Building a superpotential for a sum of two powers, one function at a time

In the continuum in three dimensions, H = −∇² + V(r) (ħ = 1, mass ½), with V(r) = r^(5/2) + r. Bound the lowest level E with ℓ = 3 and with ℓ = 6 by factorizing H. Errors are relative to the kinetic energy.

Bounds are rounded outwards (lower ones down, upper ones up). Errors come from the printed numbers, unless stated otherwise.

For ℓ = 3 and any φ(r), let A = d/dr − 4/r + φ. On reduced radial functions H = A†A + L, where L = V + φ′ + 8φ/r − φ², so E ≥ inf L (Barta), as A†A ≥ 0. If the solution of Au = 0 has a finite norm and energy, it gives the upper bound ⟨L⟩. Maximizing inf L is a convex problem. Of 34 candidate terms, each step adds the one that does best and can be rounded and proved in interval arithmetic, with near ties going to the shorter formula. A few of the others, picked by rank, are compared with it, using unrounded and uncertified optima. The tables give each step's bounds, L at a few radii, and the time to round and prove the lower bound. Errors are measured from the middle of the node count's interval.

1. Alone, r leaves an error of 1.5%. Using r/√(25 + r²) instead would make it 2.7 times as large, and using r/(25 + r²) instead would make it 4.4 times as large. With φ = 1.4r, L = 12.6 + r − 1.96r² + r^(5/2) ≥ 12.396, tightest at r ≈ 1.8. Here u = r⁴ exp(−0.7r²).
2. Adding r e^(−0.04r²) removes 47% of the error. That gain would be 97% as large with r/√(25 + r²), under 1% with √(1 + r) and under 1% with a constant. With φ = 1.6r − 0.217r e^(−0.04r²), L = 14.4 + r − 2.56r² + r^(5/2) − 1.953e^(−0.04r²) + 0.71176r²e^(−0.04r²) − 0.047089r²e^(−0.08r²) ≥ 12.44, tightest at r ≈ 1.9. Here u = r⁴ exp(−0.8r² − 2.7125e^(−0.04r²)).
3. Adding r e^(−4r²) removes 75% of the error. That gain would be 99% as large with e^(−2r), 97% with √(5 + r) and 83% with r/√(0.25 + r²). With φ = 1.718r − 0.357r e^(−0.04r²) + 0.03r e^(−4r²), L = 15.462 + r − 2.951524r² + r^(5/2) − 3.213e^(−0.04r²) + 1.255212r²e^(−0.04r²) − 0.127449r²e^(−0.08r²) + 0.27e^(−4r²) − 0.34308r²e^(−4r²) + 0.02142r²e^(−4.04r²) − 0.0009r²e^(−8r²) ≥ 12.477, tightest at r ≈ 1.7.
4. Adding r/(25 + r²) removes 93% of the error. That gain would be 94% as large with r e^(−0.25r²). With φ = 1.814r + 0.047r e^(−0.04r²) + 0.05r e^(−4r²) − 12.703r/(25 + r²), φ′ = 1.814 + 0.00188(25 − 2r²)e^(−0.04r²) + 0.05(1 − 8r²)e^(−4r²) + 12.703(5 + r)(r − 5)/(25 + r²)² and L ≥ 12.48849, tightest at r ≈ 0.92 and 1.9.
5. Adding e^(−2r) removes 76% of the error. That gain would be 96% as large with 1/r. With φ = 1.837r + 0.186r e^(−0.04r²) + 0.006r e^(−4r²) − 16.8119r/(25 + r²) + 0.015e^(−2r), φ′ = 1.837 + 0.00744(25 − 2r²)e^(−0.04r²) + 0.006(1 − 8r²)e^(−4r²) + 16.8119(5 + r)(r − 5)/(25 + r²)² − 0.03e^(−2r) and L ≥ 12.48917, tightest at r ≈ 1.6 and 2.4.

A validated node count gives 12.48938299 < E < 12.48938301, with a kinetic energy near 6.36.
step | lower | error | upper | error | L(0.8) | L(1.3) | L(1.7) | L(2.2) | L(3) | time
1 | 12.396 | 1.5% | 12.4916 | 0.035% | 12.718 | 12.514 | 12.404 | 12.492 | 13.548 | 10 ms
2 | 12.44 | 0.78% | 12.48969 | 0.0048% | 12.646 | 12.530 | 12.454 | 12.463 | 12.849 | 60 ms
3 | 12.477 | 0.19% | 12.489405 | 0.00035% | 12.524 | 12.492 | 12.477 | 12.495 | 12.568 | 0.2 s
4 | 12.48849 | 0.014% | 12.48938313 | 2.0×10⁻⁶% | 12.49106 | 12.49085 | 12.48876 | 12.48904 | 12.48905 | 0.2 s
5 | 12.48917 | 0.0033% | 12.48938311 | 1.7×10⁻⁶% | 12.48968 | 12.48939 | 12.48920 | 12.48929 | 12.49819 | 0.3 s

Refitting without one term multiplies the final unrounded error by 1300 (r), 6.2 (r e^(−0.04r²)), 1.1 (r e^(−4r²)), 61 (r/(25 + r²)) and 4.3 (e^(−2r)). At step 5 the dual optimum (uncertified), the lowest-energy distribution that these terms can't rule out, puts probabilities 0.0735, 0.6801 and 0.2464 at r ≈ 0.9072, 1.597 and 2.375. Its ⟨r⟩ ≈ 1.74 and ⟨V⟩ ≈ 6.13 compare with the true 1.74 and 6.13.

For ℓ = 6, L = V + φ′ + 14φ/r − φ².

1. Alone, r leaves an error of 1.2%. Using r/√(100 + r²) instead would make it 1.6 times as large, and using r/(100 + r²) instead would make it 2.2 times as large. With φ = 1.45r, L = 21.75 + r − 2.1025r² + r^(5/2) ≥ 20.94, tightest at r ≈ 2.3. Here u = r⁷ exp(−0.725r²).
2. Adding r/(100 + r²) removes 66% of the error. That gain would be 80% as large with r/√(100 + r²). With φ = 2.23r − 81.5r/(100 + r²), L = 33.45 + r − 4.9729r² + r^(5/2) − 1222.5/(100 + r²) + 363.49r²/(100 + r²) − 6479.25r²/(100 + r²)² ≥ 21.025, tightest at r ≈ 2.3. Here u = r⁷ (100 + r²)^(40.75) exp(−1.115r²).
3. Adding r/√(100 + r²) removes 54% of the error. That gain would be 99% as large with r e^(−0.01r²). The term r drops out. With φ = −366r/(100 + r²) + 50.633r/√(100 + r²), L = r + r^(5/2) + 759.495/√(100 + r²) − 5490/(100 + r²) − 2563.700689r²/(100 + r²) + 37012.723r²/(100 + r²)^(3/2) − 133224r²/(100 + r²)² ≥ 21.048, tightest at r ≈ 0 and 2.3.

A validated node count gives 21.0678457 < E < 21.0678458, with a kinetic energy near 11.0.
step | lower | error | upper | error | L(1) | L(1.8) | L(2.2) | L(2.6) | L(3) | time
1 | 20.94 | 1.2% | 21.0710 | 0.029% | 21.65 | 21.08 | 20.95 | 21.04 | 21.42 | 10 ms
2 | 21.025 | 0.39% | 21.06812 | 0.0025% | 21.337 | 21.081 | 21.027 | 21.056 | 21.172 | 60 ms
3 | 21.048 | 0.18% | 21.067902 | 0.00051% | 21.237 | 21.084 | 21.051 | 21.056 | 21.088 | 90 ms

At step 2 the dual optimum (uncertified), the lowest-energy distribution that these terms can't rule out, puts probabilities 0.9996 and 0.0004 at r ≈ 2.257 and 11.19. Its ⟨r⟩ ≈ 2.26 and ⟨V⟩ ≈ 10.1 compare with the true 2.23 and 10.1.

These factorizations alone put the excitation energy between 8.558 and 8.579.